Moment hierarchy for the spin-1/2 XYZ model in a field on the triangle-decorated fluorite net, J = (1, 1, 1), η = 0.5, Δ = 0.2, h = 2

Spins 1/2 with Pauli matrices X, Y, Z sit on the infinite fluorite net with an extra site joined to both ends of every bond. Its 3D cell has eleven sites (A, B1, B2, C1 to C8), and B1(1,0,0) is B1 shifted by (1,0,0) cells. Each cell's 24 bonds form three symmetry classes:
class 1, J₁ = 1: A–B1, A–B1(1,0,0), A–B1(0,1,0), A–B1(0,0,−1), A–B2, A–B2(−1,0,0), A–B2(0,−1,0), A–B2(0,0,1) (original bonds, making a connected net)
class 2, J₂ = 1: A–C1, A–C2, A–C3(0,0,−1), A–C4, A–C5, A–C6, A–C7, A–C8 (making eight-arm stars)
class 3, J₃ = 1: B1–C2(−1,0,0), B1–C3, B1–C5(0,−1,0), B1–C8, B2–C1(1,0,0), B2–C4(0,1,0), B2–C6, B2–C7(0,0,−1) (making four-arm stars)
H = Σ J (XᵢXⱼ + η YᵢYⱼ + Δ ZᵢZⱼ) − h Σ Zᵢ counts each bond once, with η = 0.5, Δ = 0.2 and h = 2. Bound the ground-state energy per site, e.

Bounds and proved ranges are rounded outwards (lower ends down, upper ends up), and the levels in the term-by-term sum down. Gaps and percentages come from the printed numbers.

Let x₁, x₂, x₃ be the means of ⟨XX⟩ over each class, y₁, y₂, y₃ those of ⟨YY⟩ over each class, z₁, z₂, z₃ those of ⟨ZZ⟩ over each class and m(A), m(B), m(C) those of ⟨Z⟩ over each letter's sites. Then e = (8/11)x₁ + (8/11)x₂ + (8/11)x₃ + (4/11)y₁ + (4/11)y₂ + (4/11)y₃ + (8/55)z₁ + (8/55)z₂ + (8/55)z₃ − (2/11)m(A) − (4/11)m(B) − (16/11)m(C). Let each bond take the field 0.125 |J| from an A site, 0.25 |J| from a B site and |J| from a C site. One bond splits into blocks with ZZ = −1 and 1, with levels −0.2 ± √2.265625, −0.425, 0.825 in class 1; −0.2 ± √3.015625, 0.2 ± √1.515625 in class 2; −0.2 ± √2.8125, 0.2 ± √1.8125 in class 3. Term by term, e ≥ −(8/11) × 1.7052 − (8/11) × 1.9366 − (8/11) × 1.8771 > −4.0138.

Any state bounds e from above. These repeat a unit along the given cell vectors, perhaps with commuting or disjoint gates on top, so that interval arithmetic can evaluate them on the infinite lattice.
optimized unit | repeated by | e ≤
eleven unentangled spins | (1,0,0) (0,1,0) (0,0,1) | −2.2142
eleven spins with 24 commuting gates exp(−iθSᶻSᶻ), one a bond, in local axes | (1,0,0) (0,1,0) (0,0,1) | −2.2440
one 11-site cluster | (1,0,0) (0,1,0) (0,0,1) | −2.2290
one 11-site cluster joined by two 4-site gates | (1,0,0) (0,1,0) (0,0,1) | −2.2379

The matrix ⟨P†Q⟩ over any list of operators is positive semidefinite in every state. A ground state averaged over symmetries keeps its energy, so entries can be equated under translations and 48 point operations, and many vanish or coincide by spin symmetries and time reversal. Optimizing over the remaining entries, or moments, is a semidefinite program, whose dual certificate is verified in interval arithmetic. Lists are centred on A, B1 and C1, with 1 included, and reach is the sum of an operator's sites' distances from the centre, in bonds. For example, with A, B1, C1, B2 as sites 0 to 3, the matrix's real part includes
P \ Q | X₀ | X₁ | X₂ | iZ₀Y₂ | iZ₀Y₃
X₀ | 1 | x₁ | x₂ | y₂ | y₁
X₁ | x₁ | 1 | ⟨X₁X₂⟩ | 0 | 0
X₂ | x₂ | ⟨X₁X₂⟩ | 1 | −z₂ | 0
iZ₀Y₂ | y₂ | 0 | −z₂ | 1 | ⟨Y₂Y₃⟩
iZ₀Y₃ | y₁ | 0 | 0 | ⟨Y₂Y₃⟩ | 1

rung | operators added (how many at each centre) | moments | e ≥ | relative gap to −2.2440 | seconds
1 | X, Y, Z to reach 1 (51+27+9); H's own bond strings to reach 1 (48+24+6) | 99 | −2.2941 | 2.2% | 0.1
2 | X, Y, Z to reach 2 (159+177+69); H's own bond strings to reach 2 (72+36+9) | 501 | −2.2936 | 2.2% | 0.6
3 | other Pauli strings on bonds to reach 2 (144+72+18) | 869 | −2.2631 | 0.85% | 2
4 | H's own bond strings to reach 3 (216+204+69); other Pauli strings on bonds to reach 4 (576+576+216) | 3692 | −2.2584 | 0.64% | 36

Starting from rung 3's −2.2631, each group of operators is either dropped or extended by one shell, and the extensions' gains were used to choose rung 4:
operators | e ≥ if dropped | next reach (how many) | moments | e ≥ if extended
X, Y, Z | −2.2678 | 3 (519+429+258) | 1859 | −2.2620
H's own bond strings | −2.2711 | 3 (216+204+69) | 1760 | −2.2622
other Pauli strings on bonds | −2.2936 | 3 (432+408+138) | 2085 | −2.2590
Dropping other Pauli strings on bonds costs most, 0.0305 or 160% of that rung's gap. Of the extensions that were run, that of other Pauli strings on bonds gains most, 0.0041 or 21% of that rung's gap.

Rung 4 raises the −4.0138 found by hand to −2.2584, with a separate certificate that isn't printed. So −2.2584 ≤ e ≤ −2.2440, which is 0.0298 to 0.0442 below the unentangled state's −2.2142. Minimizing and maximizing a mean under rung 3 and e ≤ −2.2440 bounds it too.
symmetry-averaged mean | rung 4, uncertified | best trial state | proved range
x₁ | −0.868 | −0.921 | −0.971 to −0.649
x₂ | −0.041 | −0.018 | −0.209 to 0.127
x₃ | 0.004 | 0.022 | not run
y₁ | −0.120 | −0.065 | not run
y₂ | −0.068 | −0.055 | not run
y₃ | −0.039 | −0.028 | not run
z₁ | −0.126 | −0.088 | not run
z₂ | −0.100 | −0.086 | not run
z₃ | 0.282 | 0.284 | not run
m(A) | −0.096 | −0.085 | not run
m(B) | 0.286 | 0.284 | not run
m(C) | 0.990 | 0.998 | ≥ 0.945
XX on A–C3 (2 steps) | −0.003 | not run | −0.172 to 0.167
XX on A–A(1,0,0) (2 steps) | 0.861 | not run | 0.506 to 0.985
XX on A–B1(1,1,0) (3 steps) | −0.852 | not run | −0.976 to −0.464
XX on A–C1(0,1,0) (3 steps) | −0.007 | not run | not run

At other values of h, rung 3 and a state with commuting gates, its repeating unit and angles chosen afresh for each row, give these bounds, beside some of the rung's uncertified means:
h | e ≥ | e ≤ | relative gap | m(A) | m(B) | m(C) | XX on A–C3
0.5 | −1.2598 | −1.1606 | 8.5% | −0.16 | −0.15 | 0.73 | −0.02
1 | −1.5543 | −1.5047 | 3.3% | −0.14 | −0.08 | 0.92 | 0.03
1.5 | −1.8937 | −1.8664 | 1.5% | −0.11 | 0.09 | 0.97 | 0.02
2.5 | −2.6549 | −2.6354 | 0.74% | −0.08 | 0.46 | 0.99 | −0.03
3 | −3.0579 | −3.0385 | 0.64% | −0.04 | 0.53 | 0.99 | −0.04
4 | −3.8882 | −3.8734 | 0.38% | 0.07 | 0.65 | 0.99 | −0.05